He₂³⁺ along a magnetic field of 4.7e7 T

Nuclei of charges 2 and 2 are fixed on the z axis at −0.45 and 0.45, at distances r₁ and r₂ from the electron. In atomic units the nonrelativistic electron has H = ½(p + A)² − 100 − 2/r₁ − 2/r₂, with A = 100(−y, x, 0), so B = 200, and the lowest Landau level is at 0. In the 3D continuum, enclose E, the second level with L_z = 0.

Bounds, including those on constants and percentages, are rounded outwards (lower ones down, upper ones up), as are the least and greatest depths. Gaps and percentages come from the printed numbers.

The Landau level n costs 200n. Let Vₙ(z) be the attraction's element between levels 0 and n. A unit charge at the origin has V₀ = 10·g, with ζ = 10·|z| and g = √π exp(ζ²) erfc ζ. That peaks at √(100π) ≤ 17.8, where (Vₙ/V₀)² = 1/4, 9/64 and 25/256 for n = 1, 2, 3, and falls as 1/|z| − 0.005/|z|³. On n ≥ 1, a computed matrix norm gives 1/r ≤ 1.61n√B, so the attraction uses at most 4·1.61/√200 ≤ 0.46 of those levels' cost. Completing the square on them puts E between the second levels of the 1D wells V₀ (of all the nuclei) and
  W = V₀ + Y/0.54,  Y = Σ Vₙχₙ over all n ≥ 1.
Freezing z gives χₙ = Vₙ/(200n), and Schur's test allows the smoothed χₙ = (200n + ½p_z²)⁻¹Vₙ. The table's Y is summed from unrounded Vₙ.
z | axial attraction | V₀ | V₁ | V₂ | frozen Y | smoothed Y
0 | 8.89 | 8.68 | 0.192 | 0.012 | 1.8e-4 | 2.2e-4
0.45 | ∞ | 37.7 | 17.7 | 13 | 2.8 | 1.4
0.475 | 82.2 | 29.5 | 10.4 | 6.4 | 0.72 | 0.58
0.5 | 42.1 | 23.9 | 6.38 | 3.3 | 0.24 | 0.26
0.55 | 22.0 | 17.1 | 2.75 | 1.0 | 0.041 | 0.058
0.65 | 11.8 | 10.9 | 0.748 | 0.14 | 0.0029 | 0.0045
0.95 | 5.43 | 5.35 | 0.0752 | 0.0037 | 2.8e-5 | 3.2e-5
2.45 | 1.69 | 1.69 | 0.00165 | 5.3e-6 | 1.4e-8 | 1.4e-8

The nodes of u″ = −q²u, q² = 2(depth + ε), count the levels below ε. Take ε = −17.3 with the frozen W's greatest depth in each step, and ε = −10.2 with V₀'s least. Start from u(0) = 0, by symmetry, and carry q and u′/u unrounded.
z | greatest | q | final u′/u | least | q | final u′/u
0 to 0.29 | 13.6 | 2.72i | 4.14 | 8.68 | 1.74i | 3.74
0.29 to 0.35 | 17.8 | 1.00 | 3.26 | 13.5 | 2.57 | 2.72
0.35 to 0.4 | 24.7 | 3.85 | 2.16 | 17.6 | 3.85 | 1.73
0.4 to 0.43 | 32.7 | 5.55 | 1.15 | 24.1 | 5.27 | 0.849
0.43 to 0.45 | 42.8 | 7.14 | 0.121 | 30.9 | 6.43 | 0.0159
0.45 to 0.47 | 42.8 | 7.14 | −0.904 | 30.8 | 6.42 | −0.812
0.47 to 0.5 | 32.6 | 5.53 | −1.88 | 23.9 | 5.23 | −1.68
0.5 to 0.54 | 24.5 | 3.79 | −2.66 | 18.1 | 3.97 | −2.49
0.54 to 0.6 | 18.4 | 1.48 | −3.33 | 13.2 | 2.45 | −3.36
0.6 to 0.71 | 13.4 | 2.79i | −3.88 | 8.93 | 1.59i | −4.85
Beyond 0.71 the depths 8.96 and 0 add a node if u′/u < −4.08 and −4.52. With 0 and 1 nodes in z > 0, −17.3 ≤ E ≤ −10.2.

With fine steps, and χ₁ to χ_N smoothed and used in the trial f(z)(|0⟩ + Σχₙ|n⟩):
N | lower | upper | gap/binding | seconds
0 | −13.93 | −13.39 | 4.0% | 0.5
1 | −13.84 | −13.53 | 2.3% | 0.5
3 | −13.81 | −13.57 | 1.8% | 0.5
10 | −13.80 | −13.58 | 1.6% | 0.5
40 | −13.80 | −13.59 | 1.5% | 0.5
Relative gaps use the electron's binding energy at the best upper bound, 13.59, or about 370 eV. The adiabatic approximation, which keeps V₀ alone, has its level between −13.40 and −13.39. So the fine steps account for a gap of at most 0.074%, and that approximation misses between 1.3% and 3.1% of the binding.

The adiabatic state has ⟨V₀⟩ ≈ 18.5 and √⟨z²⟩ ≈ 0.514 (uncertified), and rms distance from the axis √(2/200) ≈ 0.100.

At spacing R the nuclei repel with 4/R:
R | E from | to | total from | to
0.225 | −8.4 | −8.2 | 9.3 | 9.6
0.45 | −11.9 | −11.6 | −3.1 | −2.7
0.675 | −13.4 | −13.1 | −7.5 | −7.1
0.9 | −13.8 | −13.5 | −9.4 | −9.0
1.35 | −13.7 | −13.4 | −10.8 | −10.4
1.8 | −13.4 | −13.1 | −11.2 | −10.8
3.6 | −12.8 | −12.6 | −11.7 | −11.4
These points don't bracket a minimum. A lone He⁺ with L_z = 0 has its lowest level between −12.2 and −12.0, below every total here.